Ground-state bootstrap of a Kerr oscillator with one- and two-photon driving

A bosonic mode a has, with no cut-off on the number of quanta,
  H = a†²a² − a†a + 0.5(a† + a) − (a†² + a²) + 0.25(a†³a + a†a³).
Bound its lowest eigenvalue E₀ on both sides.

Bounds, including derived ones, are rounded outwards (lower ones down, upper ones up). Widths and growth factors come from the printed numbers, and keep two significant digits.

Means are taken in a ground state, averaged over complex conjugation, so they are real. The equation of motion is
  [a, H] = 0.75a†²a + 2a†a² + 0.25a³ − 2a† − a + 0.5
For y(m, n) = ⟨a†ᵐaⁿ⟩, stationarity is the recursion
  0.25(m − 3n) y(m + 2, n) + 2(m − n) y(m + 1, n + 1) + 0.25(3m − n) y(m, n + 2) − 0.25n(3n − 11) y(m + 1, n − 1) + (m − n)(m + n − 2) y(m, n) + 0.25m(3m − 11) y(m − 1, n + 1) − 0.5n y(m, n − 1) + 0.5m y(m − 1, n) − 0.25n(n − 6)(n − 1) y(m, n − 2) + 0.25m(m − 6)(m − 1) y(m − 2, n) = 0
Some of its first cases, as ⟨[O, H]⟩ = 0, are
  O = a: 0.25⟨a³⟩ + 2.75⟨a†a²⟩ − 3⟨a⟩ + 0.5 = 0
  O = a²: 0.5⟨a⁴⟩ + 4⟨a†a³⟩ + 1.5⟨a†²a²⟩ − 2.5⟨a†a⟩ + ⟨a⟩ − 2 = 0
  O = a†a²: −0.25⟨a†a⁴⟩ + 3.25⟨a†²a³⟩ + 2⟨a³⟩ − 1.5⟨a†a²⟩ − 0.5⟨a²⟩ + ⟨a†a⟩ − 2⟨a⟩ = 0
  O = a³: 0.75⟨a⁵⟩ + 6⟨a†a⁴⟩ + 2.25⟨a†²a³⟩ + 3⟨a³⟩ − 1.5⟨a†a²⟩ + 1.5⟨a²⟩ − 4.5⟨a⟩ = 0
No operator lowers the ground energy, so ⟨O†[H, O]⟩ ≥ 0:
  O = a: −⟨a†a³⟩ − 2⟨a†²a²⟩ + 2⟨a²⟩ + ⟨a†a⟩ − 0.5⟨a⟩ ≥ 0
  O = a†: ⟨a†a³⟩ + 2⟨a†²a²⟩ − 0.5⟨a²⟩ + 3⟨a†a⟩ + 0.5⟨a⟩ − 1 ≥ 0
  O = a†a: −⟨a†a³⟩ + 4⟨a²⟩ − 0.5⟨a⟩ ≥ 0
  O = a²: −2⟨a†²a⁴⟩ − 4⟨a†³a³⟩ + 2.5⟨a†a³⟩ − ⟨a†a²⟩ + 2⟨a²⟩ ≥ 0
  O = a†²: 2⟨a†²a⁴⟩ + 4⟨a†³a³⟩ + 7.5⟨a†a³⟩ + 24⟨a†²a²⟩ + ⟨a†a²⟩ + 2⟨a²⟩ + 24⟨a†a⟩ + 2⟨a⟩ ≥ 0

For a short certificate, H equals −2.79 + v†Gv, where the positive pivots of G's Gaussian elimination show that it is a sum of squares:
  v = (a², a†a, a, a†, 1), G = [0.5742, 0.25, 0.1586, 0, −0.7853; 0.25, 0.4258, −0.3319, 0.1733, −1.047; 0.1586, −0.3319, 0.57162, −0.2147, 0.7052; 0, 0.1733, −0.2147, 0.09658, −0.3785; −0.7853, −1.047, 0.7052, −0.3785, 2.69342], pivots ≈ 0.57, 0.32, 0.021, 8.3×10⁻⁴, 0.0066
So E₀ ≥ −2.79.

By themselves, squares O†O with O above degree 2 add nothing, since their leading terms can't cancel. They count in the rows that impose both ⟨O†O⟩ ≥ 0 and ⟨O†[H, O]⟩ ≥ 0. The table has the least and greatest ⟨H⟩ that the constraints allow, for all O up to a degree, from exactly checked semidefinite duals. The width between them is relative to 0.233, the best upper bound's gain over the best coherent state, whose energy is about −2.539.

constraints | free moments | lower | upper | width | seconds
squares only | 8 | −2.7758 | none | — | 0.02
both, degree 2 | 9 | −2.7758 | −0.418 | 10 | 0.03
both, degree 3 | 12 | −2.77207 | −0.727 | 8.8 | 0.06
both, degree 4 | 15 | −2.771545550 | −2.7690 | 0.011 | 0.1
both, degree 5 | 18 | −2.771545550 | −2.771545549 | 4.3×10⁻⁹ | 0.2

A trial state with 70 oscillator states gives E₀ ≤ −2.771545549. With constraints left out at degree 4, and a looser tolerance that alone can cost up to 3×10⁻⁹, each bound's distance from the opposite end of the best interval, [−2.771545550, −2.771545549], grows by the factor in brackets:

restriction | lower | upper
O above degree 2 only annihilates | −2.7729 (×1.4×10⁶) | −0.447 (×910)
O above degree 2 has at most one creation operator | −2.77172 (×1.7×10⁵) | −1.564 (×470)
⟨O†[H, O]⟩ ≥ 0 only to degree 3, stationarity kept | −2.771545552 (×3.0) | −2.7667 (×1.9)
⟨O†O⟩ only to degree 3 | −2.77171 (×1.6×10⁵) | −0.767 (×790)

With ⟨H⟩ at most the trial state's energy, the constraints bound other means, beside uncertified values.

mean of | certified at degree 4 | an optimum with squares only
a†a | [1.38564, 1.38565] | 1.40
a†²a² | [1.38099, 1.38100] | 1.36
a† + a | [−2.29490, −2.29489] | −2.28
a†² + a² | [2.15989, 2.15990] | 2.16

The best coherent state, rounded to a = −1.1, gives E₀ ≤ −2.533. On the Fock states |0⟩, |1⟩, |2⟩, |3⟩, |4⟩,
  H = [0, 0.5, −√2, 0, 0; 0.5, −1, 0.5√2, −0.75√6, 0; −√2, 0.5√2, 0, 0.5√3, −√3; 0, −0.75√6, 0.5√3, 3, 1; 0, 0, −√3, 1, 8],
and the vector (−0.61, 1, −0.83, 0.47, −0.18) gives E₀ ≤ −2.758. The ratio ⟨a†²a²⟩/⟨a†a⟩² is in [0.7192, 0.7193], so the number distribution is narrower than Poisson's. The variance of a + a† is in [0.6646, 0.6647], below the vacuum's 1.